Sums of squares for the transverse-field Ising ladder

Each cell n ∈ ℤ has two spins ½, with Pauli matrices (Xₙ, Yₙ, Zₙ) and (X′ₙ, Y′ₙ, Z′ₙ), and

H = Σₙ [−XₙXₙ₊₁ − X′ₙX′ₙ₊₁ − XₙX′ₙ − 1.5 (Zₙ + Z′ₙ)].

Bound the ground-state energy per cell, e, by writing H as a constant plus squares.

Bounds are rounded outwards (lower ones down, upper ones up). Gaps come from the printed numbers.

Term by term, e ≥ −6. Anticommuting terms do better: (−X₁X₂ − 1.5Z₁)² = 3.25 and (−X′₁X′₂ − 1.5Z′₁)² = 3.25, which leaves −X₁X′₁, so e ≥ −√3.25 − √3.25 − 1 ≥ −4.606.

A square A†A has a nonnegative mean, and a Pauli string's lies in [−1, 1]. Write ≃ for equality once summed over translates.
A = 6X₁ + 2iY₁ − 12X′₁ − 7iY′₁ + 5X′₂ has A†A = 258 − 24Z₁ − 168Z′₁ − 144X₁X′₁ − 28Y₁Y′₁ − 120X′₁X′₂ + 60X₁X′₂.
B = 11X₁ + 8iY₁ + 2iY′₁ − 6X₂ − 3X′₂ has B†B = 234 − 176Z₁ + 32Y₁Y′₁ + 36X₂X′₂ − 132X₁X₂ − 66X₁X′₂ ≃ 234 − 176Z₁ + 36X₁X′₁ + 32Y₁Y′₁ − 132X₁X₂ − 66X₁X′₂.
The summand of H is then ≃ 0.00833 A†A + 0.00739 B†B − 3.8784 + 0.00056 Z₁ − 0.10056 Z′₁ − 0.06652 X₁X′₁ − 0.00324 Y₁Y′₁ − 0.02452 X₁X₂ − 0.0004 X′₁X′₂ − 0.01206 X₁X′₂, so e ≥ −4.08626, after subtracting the sizes of the leftover strings.

A better choice:
C = 10 − 12Z₂ + 4iY₂X′₂ − Y₂Y′₂ + 4iX₁Y₂ − 4X₂X₃ has C†C = 293 − 240Z₂ − 8Z′₂ − 96X₂X′₂ − 20Y₂Y′₂ − 96X₁X₂ − 80X₂X₃ + 32X₁X′₂ + 32Z₂X′₂X₃ + 32X₁Z₂X₃ ≃ 293 − 240Z₁ − 8Z′₁ − 96X₁X′₁ − 20Y₁Y′₁ − 176X₁X₂ + 32X₁X′₂ + 32Z₁X′₁X₂ + 32X₁Z₂X₃.
D = 3Z₂ + 5iX′₁Y₂ + Z′₁Z₂ − 12iY₂X′₂ + 7Y₂Y′₂ + iX₁Y₂ − 2X₂X₃ has D†D = 233 + 6Z′₁ − 168Z′₂ + 10X₁X′₁ + 30X′₁X₂ − 72X₂X′₂ + 6X₁X₂ − 120X′₁X′₂ − 24X₁X′₂ + 2X₁Z′₁X₂ − 24Z′₁X₂X′₂ − 48Z₂X′₂X₃ + 20X′₁Z₂X₃ + 4X₁Z₂X₃ ≃ 233 − 162Z′₁ − 62X₁X′₁ + 30X′₁X₂ + 6X₁X₂ − 120X′₁X′₂ − 24X₁X′₂ + 2X₁Z′₁X₂ − 48Z₁X′₁X₂ − 24Z′₁X₂X′₂ + 20X′₁Z₂X₃ + 4X₁Z₂X₃.
E = 4Z₂ + 4iX′₁Y₂ − Y′₁Y₂ − 10iX₁Y₂ + 6Y₁Y₂ − 2X₂X₃ has E†E = 173 − 120Z₁ − 8Z′₁ − 80X₁X′₁ − 12Y₁Y′₁ + 32X′₁X₂ − 80X₁X₂ + 16X′₁Z₂X₃ − 40X₁Z₂X₃.
F = Z₂ − 10iX′₁Y₂ + 8Y′₁Y₂ + 3Z′₁Z₂ + 5iY₂X′₂ + 2Y₁Y₂ − 2X₂X₃ has F†F = 207 − 154Z′₁ + 32Y₁Y′₁ − 68X′₁X₂ + 10X₂X′₂ − 100X′₁X′₂ + 30Z′₁X₂X′₂ + 20Z₂X′₂X₃ − 40X′₁Z₂X₃ ≃ 207 − 154Z′₁ + 10X₁X′₁ + 32Y₁Y′₁ − 68X′₁X₂ − 100X′₁X′₂ + 20Z₁X′₁X₂ + 30Z′₁X₂X′₂ − 40X′₁Z₂X₃.
The summand of H is then ≃ 0.00412 C†C + 0.005 D†D + 0.0038 E†E + 0.004 F†F − 3.85756 − 0.0552 Z₁ − 0.01064 Z′₁ − 0.03048 X₁X′₁ + 0.0004 X′₁X₂ − 0.00088 X₁X₂ − 0.01184 X₁X′₂ − 0.01 X₁Z′₁X₂ + 0.02816 Z₁X′₁X₂ − 0.0008 X′₁Z₂X₃ + 0.00016 X₁Z₂X₃, so e ≥ −4.00612, after subtracting the sizes of the leftover strings.

Matrix-product states of bond dimension χ give e ≤ −3.767 (χ = 2) and −3.777 (χ = 4 to 32). From its unrounded means, the best has ⟨C†C⟩ = 7.9, ⟨D†D⟩ = 7.6, ⟨E†E⟩ = 4.6 and ⟨F†F⟩ = 13.2. With their weights these contribute 0.033 + 0.038 + 0.017 + 0.053 = 0.141 to its excess of about 0.229 over −4.00612, and the leftover strings the rest. The best product state found has −3.7500, which puts the correlation energy at about 0.0270. Gaps to −3.777 below are fractions of that.

A semidefinite program finds the best squares built from all strings, of limited length, in a window of sites (ordered 1, 1′, 2, …), with leftover terms of H bounded by their size:

most factors | most sites spanned | window | strings | e ≥ | gap | time
1 | 1 | 4 | 13 | −4.009 | 859% | 0.02 s
1 | 1 | 12 | 37 | −3.871 | 348% | 0.03 s
2 | 2 | 4 | 40 | −3.940 | 604% | 0.03 s
2 | 2 | 10 | 112 | −3.822 | 167% | 0.2 s
2 | 3 | 6 | 100 | −3.829 | 193% | 0.1 s
3 | 3 | 4 | 112 | −3.940 | 604% | 0.08 s
3 | 3 | 6 | 208 | −3.827 | 185% | 0.8 s
2 | 3 | 10 | 184 | −3.801 | 89% | 1 s
3 | 4 | 6 | 397 | −3.827 | 185% | 4 s

So −3.801 ≤ e ≤ −3.777. The lower bound comes from the row (2, 3, 10), by a separate certificate that is not printed. The row (2, 2, 10) falls from −3.822 to −3.830 when the squares may not use Y′ₙ anywhere, −3.830 without Yₙ, −3.829 without X′ₙ, −3.829 without Xₙ, −3.824 without ZₙX′ₙ, −3.824 without XₙZ′ₙ, −3.823 without YₙZ′ₙ and −3.823 without ZₙY′ₙ. Other strings, which it uses no more than these, were not tested.

uncertified mean | best row's optimum | trial state
XₙXₙ₊₁ | 0.696 | 0.717
X′ₙX′ₙ₊₁ | 0.696 | 0.717
XₙX′ₙ | 0.698 | 0.719
Zₙ | 0.570 | 0.541
Z′ₙ | 0.570 | 0.541
YₙY′ₙ | −0.110 | −0.075
X′ₙXₙ₊₁ | 0.670 | 0.697
XₙX′ₙ₊₁ | 0.671 | 0.697
XₙZ′ₙXₙ₊₁ | 0.361 | 0.359